Free energy of the three-state Potts model with couplings of both signs on the square-centred square–octagon lattice with two types of bond

The infinite square-centred square–octagon lattice has sites A to E in each cell (x,y). With a bare letter meaning cell 0, the bonds of type 1 are the translates of A–C, A–E(0,−1), B–C, B–D(−1,0), C–D and C–E; those of type 2 are the translates of A–B, A–D, B–E and D–E. Each site has one of the colours a, b, c, and δᵢⱼ is 1 for equal colours and 0 otherwise. The Boltzmann weight has a factor (1/3)^δᵢⱼ for each bond of type 1 and (4/3)^δᵢⱼ for each bond of type 2. Z sums these weights on a box of N sites with free boundaries. Bound p = lim (ln Z)/N, which is −βf per site.

Bounds are rounded outwards (lower ones down, upper ones up). Gaps and percentages come from the printed numbers.

Label sublattices by x + y mod 2, and give the states a, b, c independent probabilities (3/14, 1/2, 2/7) on A₀, B₀, D₀ and E₀; (5/11, 2/11, 4/11) on A₁, B₁, D₁ and E₁; (1/2, 1/8, 3/8) on C₀; (1/6, 7/12, 1/4) on C₁. By Gibbs–Bogoliubov, p is at least any state's entropy plus its mean log weight, here 1.0217 + 0.3367 ln(1/3) + 0.2998 ln(4/3), so p ≥ 0.7380.

Order the sites by y, then x, then letter, and write the weight as a product of one factor W per site, which depends on that site and on a few earlier ones, its shield. Summing over the last site turns its W into a number R(shield), and so on backwards, so each site multiplies Z by between min R and max R. Moving a positive factor from some sites in one W to their translates in another leaves p unchanged, and can make R more even. Each site is numbered 0, and its shield 1, 2, … is the first k of its list, but always includes those before the semicolon, with which it interacts.
A: E(0,−1); D(−1,0), E(1,−1), E(−1,0), E(2,−1), E(−2,0), E(3,−1)
B: A, D(−1,0); E(1,−1), E(−1,0), E(2,−1), E(−2,0), E(3,−1)
C: B, A; E(1,−1), E(−1,0), E(2,−1), E(−2,0), E(3,−1)
D: C, A; E(1,−1), B, E(2,−1), E(−1,0), E(3,−1)
E: D, C, B; E(−1,0), E(−2,0), E(1,−1), E(2,−1)
Shield states are listed up to permuting the colours.

With nothing moved, only the sites that interact with site 0 matter.
A: W = (1/3)^δ₀₁, and R = 1/3 + 2 = 7/3 always.
B: W = (1/3)^δ₀₂ · (4/3)^δ₀₁, so R(aa) = 4/9 + 2 = 22/9, R(ab) = 4/3 + 1/3 + 1 = 8/3.
C: W = (1/3)^(δ₀₁ + δ₀₂), so R(aa) = 1/9 + 2 = 19/9, R(ab) = 2×1/3 + 1 = 5/3.
D: W = (1/3)^δ₀₁ · (4/3)^δ₀₂, so R(aa) = 4/9 + 2 = 22/9, R(ab) = 1/3 + 4/3 + 1 = 8/3.
E: W = (1/3)^δ₀₂ · (4/3)^(δ₀₁ + δ₀₃), so R(aaa) = 16/27 + 2 = 70/27, R(aab) = R(abb) = 4/9 + 4/3 + 1 = 25/9, R(aba) = 16/9 + 1/3 + 1 = 28/9, R(abc) = 2×4/3 + 1/3 = 3.
Hence 7/3 × 22/9 × 5/3 × 22/9 × 70/27 ≤ e^(5p) ≤ 7/3 × 8/3 × 19/9 × 8/3 × 28/9, and 0.819 ≤ p ≤ 0.939.

At k = 1, move factors from 1,2 of C to 0,1 of B; 1,2 of D to 0,2 of C; 2,3 of E to 0,1 of C and 1,2 of E to 0,1 of D.
A: W = (1/3)^δ₀₁, and R = 1/3 + 2 = 7/3 always.
B: W = (1/3)^δ₀₂ · (4/3)^δ₀₁ · (9/7)^δ₀₁, so R(aa) = 4/7 + 2 = 18/7, R(ab) = 12/7 + 1/3 + 1 = 64/21.
C: W = (1/3)^(δ₀₁ + δ₀₂) · (7/9)^δ₁₂ · (10/11)^δ₀₂ · (11/12)^δ₀₁, so R(aa) = 35/486 + 2×7/9 = 791/486, R(ab) = 11/36 + 10/33 + 1 = 637/396.
D: W = (1/3)^δ₀₁ · (4/3)^δ₀₂ · (11/10)^δ₁₂ · (11/12)^δ₀₁, so R(aa) = 121/270 + 2×11/10 = 143/54, R(ab) = 11/36 + 4/3 + 1 = 95/36.
E: W = (1/3)^δ₀₂ · (4/3)^(δ₀₁ + δ₀₃) · (12/11)^(δ₁₂ + δ₂₃), so R(aaa) = 256/363 + 2×144/121 = 1120/363, R(aab) = R(abb) = 16/33 + 16/11 + 12/11 = 100/33, R(aba) = 16/9 + 1/3 + 1 = 28/9, R(abc) = 2×4/3 + 1/3 = 3.
Hence 7/3 × 18/7 × 637/396 × 95/36 × 3 ≤ e^(5p) ≤ 7/3 × 64/21 × 791/486 × 143/54 × 28/9, and 0.867 ≤ p ≤ 0.912.

At k = 2, move factors from 1,2 of B to 0,2 of A; 1,2 of C to 0,1 of B; 1,2 of D to 0,2 of C; 2,3 of E to 0,1 of C and 1,2 of E to 0,1 of D.
A: W = (1/3)^δ₀₁ · (16/19)^δ₀₂, so R(aa) = 16/57 + 2 = 130/57, R(ab) = 1/3 + 16/19 + 1 = 124/57.
B: W = (1/3)^δ₀₂ · (4/3)^δ₀₁ · (19/16)^δ₁₂ · (13/10)^δ₀₁, so R(aa) = 247/360 + 2×19/16 = 551/180, R(ab) = 26/15 + 1/3 + 1 = 46/15.
C: W = (1/3)^(δ₀₁ + δ₀₂) · (10/13)^δ₁₂ · (21/23)^δ₀₂ · (12/13)^δ₀₁, so R(aa) = 0.072 + 2×0.769 = 1.610, R(ab) = 0.308 + 0.304 + 1 = 1.612.
D: W = (1/3)^δ₀₁ · (4/3)^δ₀₂ · (23/21)^δ₁₂ · (11/12)^δ₀₁, so R(aa) = 253/567 + 2×23/21 = 1495/567, R(ab) = 11/36 + 4/3 + 1 = 95/36.
E: W = (1/3)^δ₀₂ · (4/3)^(δ₀₁ + δ₀₃) · (13/12)^δ₂₃ · (12/11)^δ₁₂, so R(aaa) = 208/297 + 2×13/11 = 910/297, R(aab) = 16/33 + 16/11 + 12/11 = 100/33, R(aba) = 16/9 + 1/3 + 1 = 28/9, R(abb) = 13/9 + 13/27 + 13/12 = 325/108, R(abc) = 2×4/3 + 1/3 = 3.
Hence, rounding outwards, 124/57 × 551/180 × 1.610 × 1495/567 × 3 ≤ e^(5p) ≤ 130/57 × 46/15 × 1.613 × 95/36 × 28/9, and 0.888 ≤ p ≤ 0.906.

Next, arbitrary moved factors are optimized for each side separately, the lower one by a local search. The upper bound is then the Markov entropy decomposition, which replaces the entropy per site by that of a site given its shield. Gaps are relative to Δ = p − 0.7359, the gain over uniformly random states, which is 0.159 at the midpoint of the best bounds.
k | shield states | p ≥ | p ≤ | gap/Δ | time
1 | 12 | 0.868 | 0.910 | 26% | 0.1 s
2 | 13 | 0.888 | 0.906 | 11% | 0.1 s
3 | 25 | 0.8918 | 0.8991 | 4.6% | 0.1 s
4 | 70 | 0.89483 | 0.89522 | 0.25% | 0.1 s
5 | 205 | 0.895031 | 0.895109 | 0.049% | 0.2 s
6 | 610 | 0.895065 | 0.895081 | 0.010% | 0.7 s
7 | 1,825 | 0.8950703 | 0.8950729 | 0.0016% | 6 s

The Bethe approximation, 0.8813, lies 8.7% of Δ below the best lower bound. At k = 5, the upper bound is 0.939 with nothing moved, no better with one-site factors, 0.895410 with pairs, 0.895110 with triples and 0.895109 with four-site factors, as with all factors.

The local distribution that attains the k = 7 upper bound has, uncertified, ⟨δᵢⱼ⟩ = 0.129 on type 1 and ⟨δᵢⱼ⟩ = 0.466 on type 2, against 0.281 and 0.375 in the product state. With the weight (4/3)^(δᵢⱼ) changed to w^(δᵢⱼ), the bounds on p are these.
w | product state ≥ | k = 5 ≥ | k = 5 ≤
11/10 | 0.684 | 0.827538 | 0.827554
6/5 | 0.707 | 0.857064 | 0.857100
5/4 | 0.719 | 0.871483 | 0.871532
4/3 | 0.738 | 0.895031 | 0.895109
3/2 | 0.775 | 0.94045 | 0.94062
5/3 | 0.811 | 0.98386 | 0.98414
5/2 | 0.992 | 1.1771 | 1.1785